Making a bootstrap see the offset charge of a Cooper-pair box with Josephson energy −cos φ + 0.25 cos 3φ

An island has H = 4(n − g)² + V in units of e²/2C, with V = −cos φ + 0.25 cos 3φ and offset charge g = 0.4. The phase has period 2π, and n = −i d/dφ counts Cooper pairs, with no cut-off. Bound the ground energy E₀.

Bounds, including those on the charging energy, ε and the shift, are rounded outwards (lower ones down, upper ones up). Gaps and percentages come from the printed numbers.

The charging energy is 4n² − 3.2n + 0.64. With u = exp(iφ), n − g has the same commutators as n, so squares alone can't prove more than the ground energy at g = 0. But charges are integers, which makes P = n(n − 1) nonnegative.

Subtracting
  2.7n(n − 1)
leaves the charging energy 1.3n² − 0.5n + 0.64, which is at least 0.5919 for all real n. Its offset can only raise the energy, so E₀ ≥ 0.5919 + min ε, where ε is the local energy of any exp F under 1.3n² + V. Take
  F = 0.46 cos φ − 0.02 cos 3φ
  ∂F = −0.46 sin φ + 0.06 sin 3φ
  ε = −0.13988 − 0.402 cos φ + 0.17342 cos 2φ + 0.016 cos 3φ − 0.03588 cos 4φ + 0.00234 cos 6φ
A sum of squares proves ε ≥ −0.43, so E₀ ≥ 0.1619. With more harmonics,
  F = 0.68 cos φ − 0.06 cos 2φ − 0.01 cos 3φ
  ε = −0.310505 − 0.0146 cos φ + 0.01508 cos 2φ + 0.02692 cos 3φ − 0.01716 cos 4φ + 0.00468 cos 5φ + 0.000585 cos 6φ
Now ε ≥ −0.36, so E₀ ≥ 0.2319. On the charge states −1, 0, 1, 2,
  H = [7.84, −0.5, 0, 0.125; −0.5, 0.64, −0.5, 0; 0, −0.5, 1.44, −0.5; 0.125, 0, −0.5, 10.24],
and the vector (0.07, 1, 0.48, 0.02) gives E₀ ≤ 0.36825.

Level L imposes ⟨O†O⟩ ≥ 0 on products of up to L of V's exponentials, or up to L − 1 and one charge, and ⟨O†PO⟩ ≥ 0 on products of up to L − 1. The duals are checked exactly. The gap is the distance to the best upper bound, relative to the shift E₀(g) − E₀(0) ≈ 0.490.

L | free moments | lower bound without P | with P | gap | seconds
1 | 9 | −0.24 | 0.15 | 0.44 | 0.01
2 | 26 | −0.1225 | 0.3657 | 0.0033 | 0.03
3 | 44 | −0.12240067 | 0.36731397 | 3.1×10⁻⁷ | 0.1

A trial state with |n| ≤ 30 gives E₀ ≤ 0.36731412. At g = 0, the last bound without P and a similar trial state put E₀(0) in [−0.12240067, −0.12240066], so the shift lies in [0.48971463, 0.48971479]. At level 2 the heaviest term with P is about 2.9 O†PO, with O ≈ 1 − 0.1u − 0.1u⁻¹, rounded to tenths and without any smaller terms.

kept at level 2 (selected cases) | lower bound | part of the full gain
no P | −0.1225 | 0%
only ⟨P⟩ ≥ 0 | 0.2756 | 81.5%
everything | 0.3657 | 100%

The last optimum without P has ⟨n⟩ = g and ⟨n(n − 1)⟩ = −0.21, which no integer charge allows.

As the offset varies:

g | E₀, from level 2 and a trial state
0.1 | [−0.08747, −0.08706]
0.2 | [0.01605, 0.01670]
0.3 | [0.17829, 0.17922]
0.5 | [0.4674, 0.4705]